Bounds from closed walks for the Hubbard model on a two-dimensional net with four-rings, 10-rings and five sites per cell at n = 1

Spin-½ electrons move on an infinite two-dimensional lattice with sites A, B, C, D and E in each cell. Each cell's bonds, with the far end's cell offset in brackets, are of four types:
  α: A–C, A–C(1,0)
  β: B–C, C–E
  γ: B–D, D–E
  δ: B–E(1,1)
Coordination numbers are 2 for A and D, 3 for B and E, and 4 for C.

  H = −Σ_bonds t T_ij + Σ_sites U d_i,

with T_ij = Σ_σ (c†_iσ c_jσ + h.c.), n_i = n_i↑ + n_i↓ and d_i = n_i↑ n_i↓. Here t = 1 and U = 16. There is n = 1 electron per site, and e is the ground-state energy per site. What do closed walks prove about e and ⟨d⟩?

Bounds are rounded outwards (lower ones down, upper ones up). Gaps come from the printed bounds, as does the percentage after “at least”, which is rounded down.

The Langer–Mattis bound. The lattice is bipartite, so averaging over particle–hole conjugation makes every ⟨n_iσ⟩ = ½. Then b_iσ = (2n_i,−σ − 1)c_iσ has {b, b†} = 1 and ⟨{c, b†}⟩ = 0, so c and b obey Pauli's principle as two orbitals would. Since d = (c†b + b†c)/4 + n_σ/2, H is quadratic in them apart from U/4 per site, and a level ε of the hopping matrix gives the block [[ε, 2], [2, 0]] for each spin. Filling the negative levels gives
  e ≥ 4 − avg √(ε² + 16),
where avg is the mean over that matrix's spectrum. The Fermi sea in a staggered magnetic field ±Δ has ⟨d_i⟩ = ¼ − m_i², m_i being its staggered shift of ⟨n_i↑⟩. With |U|m² ≥ 2Δm − Δ²/|U|,
  e ≤ 4 + Δ²/16 − avg √(ε² + Δ²).

At wave vector k the levels solve ε⁵ − (7 + 2 cos k₁)ε³ + (4 cos(k₁ + k₂))ε² + (6 + 6 cos k₁)ε − 2 cos k₂ − 4 cos(k₁ + k₂) − 2 cos(2k₁ + k₂) = 0. Let w count the walks of j steps to each site. Then Σw², averaged over the start, is M_2j = avg ε^2j.
  From A, by j:
    1: 1 on C, C(1,0). Σw² = 2.
    2: 2 on A; 1 on A(−1,0), B, E, A(1,0), B(1,0), E(1,0). Σw² = 10.
    3: 5 on C, C(1,0); 2 on D, D(1,0); 1 on B(−1,−1), C(−1,0), B(0,−1), E(1,1), C(2,0), E(2,1). Σw² = 64.
    4: 10 on A; 8 on B, E, B(1,0), E(1,0); 6 on A(−1,0), A(1,0); 1 on A(−2,0), C(−1,−1), D(−1,−1), B(−1,0), E(−1,0), C(0,−1), D(0,−1), C(1,1), D(1,1), A(2,0), B(2,0), E(2,0), C(2,1), D(2,1). Σw² = 442.
  From B (and likewise E), by j:
    1: 1 on C, D, E(1,1). Σw² = 3.
    2: 3 on B; 2 on E; 1 on A(−1,0), A, C(1,1), D(1,1). Σw² = 17.
    3: 7 on C; 5 on D, E(1,1); 2 on B(−1,−1), B(1,1); 1 on C(−1,0), A(0,1), C(1,0), A(1,1). Σw² = 111.
    4: 17 on B; 14 on E; 9 on C(1,1); 8 on A(−1,0), A; 7 on D(1,1); 2 on C(−1,−1), D(−1,−1), E(2,2); 1 on A(−2,0), B(−1,0), E(−1,0), C(0,1), A(1,0), B(1,0), E(1,0), C(2,1). Σw² = 763.
  From C, by j:
    1: 1 on A(−1,0), A, B, E. Σw² = 4.
    2: 4 on C; 2 on D; 1 on B(−1,−1), C(−1,0), C(1,0), E(1,1). Σw² = 24.
    3: 7 on B, E; 5 on A(−1,0), A; 1 on A(−2,0), C(−1,−1), D(−1,−1), B(−1,0), E(−1,0), A(1,0), B(1,0), E(1,0), C(1,1), D(1,1). Σw² = 158.
    4: 24 on C; 14 on D; 9 on B(−1,−1), E(1,1); 8 on C(−1,0), C(1,0); 2 on E(−1,−1), D(−1,0), D(1,0), B(1,1); 1 on A(−2,−1), B(−2,−1), C(−2,0), A(−1,−1), B(0,−1), A(0,1), E(0,1), A(1,1), C(2,0), E(2,1). Σw² = 1088.
  From D, by j:
    1: 1 on B, E. Σw² = 2.
    2: 2 on C, D; 1 on B(−1,−1), E(1,1). Σw² = 10.
    3: 5 on B, E; 2 on A(−1,0), A; 1 on C(−1,−1), D(−1,−1), C(1,1), D(1,1). Σw² = 62.
    4: 14 on C; 10 on D; 7 on B(−1,−1), E(1,1); 2 on E(−1,−1), C(−1,0), C(1,0), B(1,1); 1 on A(−2,−1), A(−1,−1), A(0,1), A(1,1). Σw² = 414.
    5: 31 on B, E; 16 on A(−1,0), A; 11 on C(−1,−1), C(1,1); 9 on D(−1,−1), D(1,1); 2 on B(−2,−2), A(−2,0), B(−1,0), E(−1,0), A(1,0), B(1,0), E(1,0), E(2,2); 1 on C(−2,−1), C(0,−1), C(0,1), C(2,1). Σw² = 2874.
Carried on to j = 6, this gives M_2 = (2 + 2 × 3 + 4 + 2)/5 = 2.8, M_4 = (10 + 2 × 17 + 24 + 10)/5 = 15.6, M_6 = (64 + 2 × 111 + 158 + 62)/5 = 101.2, M_8 = (442 + 2 × 763 + 1088 + 414)/5 = 694, M_10 = 4914.8 and M_12 = 35643.6.

In x = ε², the square root has negative even derivatives and positive odd ones. So Gauss's quadrature overestimates its mean, and Radau's, with an extra node at x = 0, underestimates it.
  One Gauss node, at M_2: e ≥ 4 − √(2.8 + 16) ≥ −0.3359.
  One Radau node, at M_4/M_2 = 39/7 with weight M_2²/M_4 = 98/195, and Δ = 7.8: 4 + 3.8025 − (97/195) × 7.8 − (98/195)√(39/7 + 60.84) gives e ≤ −0.1730.
More nodes are zeros of the orthogonal polynomials P_(j+1) = εP_j − a_j P_(j−1), with a_j = 2.8, 97/35, 1250/679, 20608/12125, ≈2.9250, ≈2.1701. Numbers marked ≈ are rounded from exact fractions, which the later steps use. Each sum is of weight × square root, and its bound is certified from unrounded values.
  Gauss, to M_6: 97x² − 719x + 500 = 0 at 0.77682 and 6.63555; 0.65467 × 4.09595 + 0.34533 × 4.75768 ≈ 4.32447, so e ≥ −0.3245.
  Radau, to M_8, Δ = 7.8: 125x² − 1139x + 1828 = 0 at 2.07948 and 7.03252; 0.32210 × 7.80000 + 0.39720 × 7.93218 + 0.28070 × 8.23848 ≈ 7.97558, so e ≤ −0.1730.
  Gauss, to M_10: 2944x³ − 35437x² + 106883x − 44388 = 0 at 0.49239, 4.12953 and 7.41510; 0.55189 × 4.06108 + 0.24183 × 4.48659 + 0.20628 × 4.83892 ≈ 4.32443, so e ≥ −0.3245.
  Radau, to M_12, Δ = 7.8: 3699x³ − 52552x² + 207436x − 173159 = 0 at 1.13509, 5.32018 and 7.75181; 0.21836 × 7.80000 + 0.40569 × 7.87243 + 0.23639 × 8.13389 + 0.13956 × 8.28202 ≈ 7.97558, so e ≤ −0.1730.
Walks of 16, 24 or 32 steps give −0.3245 ≤ e ≤ −0.1730, in <0.1 s. By Radau's rule the lower formula is at most −0.3244.

Anderson's bound instead spreads one cell of H − μN over equivalent terms of an operator h on the sites A00 B00 C00 D00 E00 E11, numbered from 1, and takes its lowest level over all particle numbers. Sites are named by position, so B10 is site B of cell (1,0). The best weights, at μ = 8, round to
  h = −2 T_13 − 1.43 T_23 − 0.57 T_35 − 1.49 T_24 − 0.51 T_45 − T_26 + 16 d_1 + 31.27 d_2 + 0.92 d_5 − 0.19 d_6 + 16 d_3 + 16 d_4 − 8 n_1 − 15.64 n_2 − 0.46 n_5 + 0.1 n_6 − 8 n_3 − 8 n_4.
With 0, 1, 2, … electrons the lowest levels are about 0.00, −16.24, −26.34, −34.37, −41.20, −41.673, −41.669, −41.663, −41.19, −34.36, −26.33, −16.23, 0.00. The proved minimum gives e ≥ [−41.6730 + 8 × 5]/5 = −0.3346. A separate certificate, not shown, has less rounded coefficients, and its own minimum over all particle numbers gives −0.3339.
Below, U varies, and the best bounds' gap is relative to |upper bound|.
U | Langer–Mattis | cluster | upper bound | gap
4 | −0.8189 | −0.9977 | −0.6033 | 36%
8 | −0.5562 | −0.6203 | −0.3356 | 66%
16 | −0.3245 | −0.3339 | −0.1730 | 88%
32 | −0.1714 | −0.1705 | −0.0872 | 96%
64 | −0.0871 | −0.0858 | −0.0436 | 97%
The cluster is better at U = 32 and 64. At large U the two formulas tend to −5.6/|U| and −2.8/|U|.

At U = 16, a matrix-product state of bond dimension 120 on independent strips improves the upper bound to −0.2011, so at least 18% of the gap between the two 32-step bounds lies on the upper side. Thus −0.3245 ≤ e ≤ −0.2011. The lower bound comes from walks of 32 steps, by a separate certificate that is not shown. Since e is concave in U with slope ⟨d⟩, the chord to U = 64 gives ⟨d⟩ ≥ (−0.0858 + 0.2011)/48 ≥ 0.002, and that to U = 8 gives ⟨d⟩ ≤ (−0.2011 + 0.5562)/8 ≤ 0.045. Uncertified, the lower formula's slope is 0.018, and the best trial state has 0.012.